Density-matrix conditions for a 12-site piece of the triangular lattice in the attractive Hubbard model

The sites, with one orbital each, lie on a triangular grid:

 1   2   3   4   5
   6       7   8   9
            10  11  12

The 20 nearest-neighbour bonds are 1–2–3–4–5, 7–8–9, 10–11–12, 1–6, 2–6, 3–7, 4–7, 4–8, 5–8, 5–9, 7–10, 8–10, 8–11, 9–11 and 9–12. The Hamiltonian is H = −t Σ hᵢⱼ + U Σ nᵢ↑nᵢ↓, where hᵢⱼ = Σσ (c†ᵢσ cⱼσ + h.c.) hops along a bond. Here t = 1 and U = −4, so energies are in units of t.

We bound E₀, the lowest energy of this finite lattice model with six electrons and any spin, by minimizing ⟨H⟩ under conditions that every two-electron density matrix obeys. The dual solutions are verified in interval arithmetic.

Bounds are rounded outwards (lower ones down, upper ones up). Gaps, gains and their percentages come from the printed numbers.

The one-electron levels are −3.906, −2.320, −1.827, −1, −0.477, 0.619, 1 (twice), 1.254, 1.550, 2 and 2.107, so six free electrons close a shell below a gap of 0.827. The best determinant found gives E₀ ≤ −19.5526 and a Lanczos vector of spin 0 over 48,400 determinants gives E₀ ≤ −20.9984, a correlation energy of 1.4458.

Averaged over spin rotations and the four permutations of the sites that preserve H, the one- and two-electron density matrices have 2169 distinct entries, which fix ⟨H⟩ and are tied by ⟨Σnᵢ⟩ = 6 and ⟨c†c(Σnᵢ − 6)⟩ = 0. Condition D asks for ⟨A†A⟩ ≥ 0 for every combination A of products cc, which gives blocks of 78 singlet and 66 triplet pairs. Alone, it lets all 15 electron pairs take the ground state of two electrons with the one-body terms divided by 5. That energy is at least −4.1971 for a singlet and −1.2453 for a triplet, so E₀ ≥ 15×(−4.1971) = −62.9565. This puts 3.17 electrons in one orbital.

Q does the same for c†c†, and G for c†c less a constant, with 144 charge and 144 spin operators. T1 and T2 ask for ⟨A†A + AA†⟩ ≥ 0 with A made of ccc or of c†cc, in which three-electron terms cancel. Here their terms lie on at most two sites or on one of the 36 connected triples. Symmetry splits the blocks further.

conditions | largest block | seconds | E₀ ≥ | gap/correlation energy
DQ | 43 | 5.4 | −62.403 | 2864%
DG | 74 | 8.7 | −21.174 | 12%
DQG | 74 | 10 | −21.1452 | 10%
DQG + T1 | 102 | 15 | −21.1447 | 10%
DQG + T2 terms within a bond | 74 | 12 | −21.1451 | 10%
DQG + T2 terms on any two sites | 206 | 16 | −21.0978 | 6.9%
DQG + T1 + T2 | 314 | 40 | −21.0513 | 3.7%

The optima found violate the missing conditions by these lowest eigenvalues, for A with a unit vector of coefficients over distinct products of spin orbitals.

optimum | Q (singlet, triplet) | G (charge, spin) | T1 (spin ½, 3/2) | T2 (spin ½, 3/2)
D | −0.92, −0.92 | −2.7, −6.3 | −1.2, −1.2 | −6.3, −6.3
DQ | imposed | −1.8, −2.4 | −0.22, −0.16 | −2.3, −2.4
DG | −0.030, ≥ 0 | imposed | −0.017, ≥ 0 | −0.028, −0.0083
DQG | imposed | imposed | −0.0043, ≥ 0 | −0.016, −0.0056
DQG + T1 | imposed | imposed | imposed | −0.015, −0.0056

A most violated T2 operator at the DQG optimum has 3%, 67% and 30% of its weight on one, two and three sites. Of the 0.0939 that T1 and T2 gain together, T1 alone brings 1% and T2 within bonds 0.1%. Taking one block out of DQG lowers its unrounded bound by 40.397 for G's spin block, 0.039 for D's singlets, 0.029 for G's charge block, 0.028 for Q's singlets and 0.011 for D's triplets, and by under 0.001 for Q's triplets. Some of the uncertified optimal moments compare with the symmetry-averaged trial state's as follows.

moment | DQ | DQG | all five | trial state
⟨n₁⟩ | 0.346 | 0.545 | 0.562 | 0.574
⟨n₂⟩ | 0.667 | 0.803 | 0.804 | 0.803
⟨n₃⟩ | 0.443 | 0.470 | 0.433 | 0.414
⟨n₄⟩ | 0.546 | 0.589 | 0.599 | 0.608
⟨n₅⟩ | 0.441 | 0.185 | 0.174 | 0.160
⟨n₁↑n₁↓⟩ | 0.840 | 0.171 | 0.175 | 0.179
⟨n₂↑n₂↓⟩ | 1.627 | 0.276 | 0.273 | 0.272
⟨n₃↑n₃↓⟩ | 1.072 | 0.136 | 0.113 | 0.103
⟨n₄↑n₄↓⟩ | 1.307 | 0.172 | 0.170 | 0.171
⟨n₅↑n₅↓⟩ | 1.060 | 0.036 | 0.028 | 0.021
⟨h₁₂⟩ | 0.216 | 1.076 | 1.101 | 1.118
⟨h₁₆⟩ | 0.159 | 0.919 | 0.951 | 0.973
⟨h₂₃⟩ | 0.201 | 0.587 | 0.536 | 0.491
⟨h₃₄⟩ | 0.199 | 0.761 | 0.770 | 0.774
⟨h₄₅⟩ | 0.211 | 0.402 | 0.401 | 0.391
⟨S₁·S₂⟩ | −0.021 | −0.077 | −0.080 | −0.082
⟨S₁·S₆⟩ | −0.015 | −0.064 | −0.067 | −0.069
⟨S₂·S₃⟩ | −0.018 | −0.024 | −0.025 | −0.023
⟨S₃·S₄⟩ | −0.017 | −0.043 | −0.045 | −0.046
natural occupation 2 | 0.789 | 1.804 | 1.802 | 1.799
natural occupation 3 | 0.674 | 1.613 | 1.680 | 1.725
natural occupation 4 | 0.543 | 0.147 | 0.131 | 0.126
natural occupation 5 | 0.510 | 0.143 | 0.130 | 0.112

As U varies, the first three rungs give these lower bounds.

U | best determinant | trial spin | E₀ ≤ | DQ | DG | DQG | last gap/correlation energy
−4 | −19.5526 | 0 | −20.9984 | −62.403 | −21.174 | −21.1452 | 10%
1 | −15.2888 | 0 | −15.3643 | −15.556 | −15.3725 | −15.3700 | 7.5%
2 | −14.478 | 0 | −14.761 | −15.269 | −14.794 | −14.784 | 8.1%
4 | −12.873 | 0 | −13.865 | −14.973 | −13.992 | −13.954 | 9.0%
8 | −10.733 | 0 | −12.816 | −14.733 | −13.223 | −13.129 | 15%
16 | −9.205 | 0 | −11.901 | −14.576 | −12.702 | −12.573 | 25%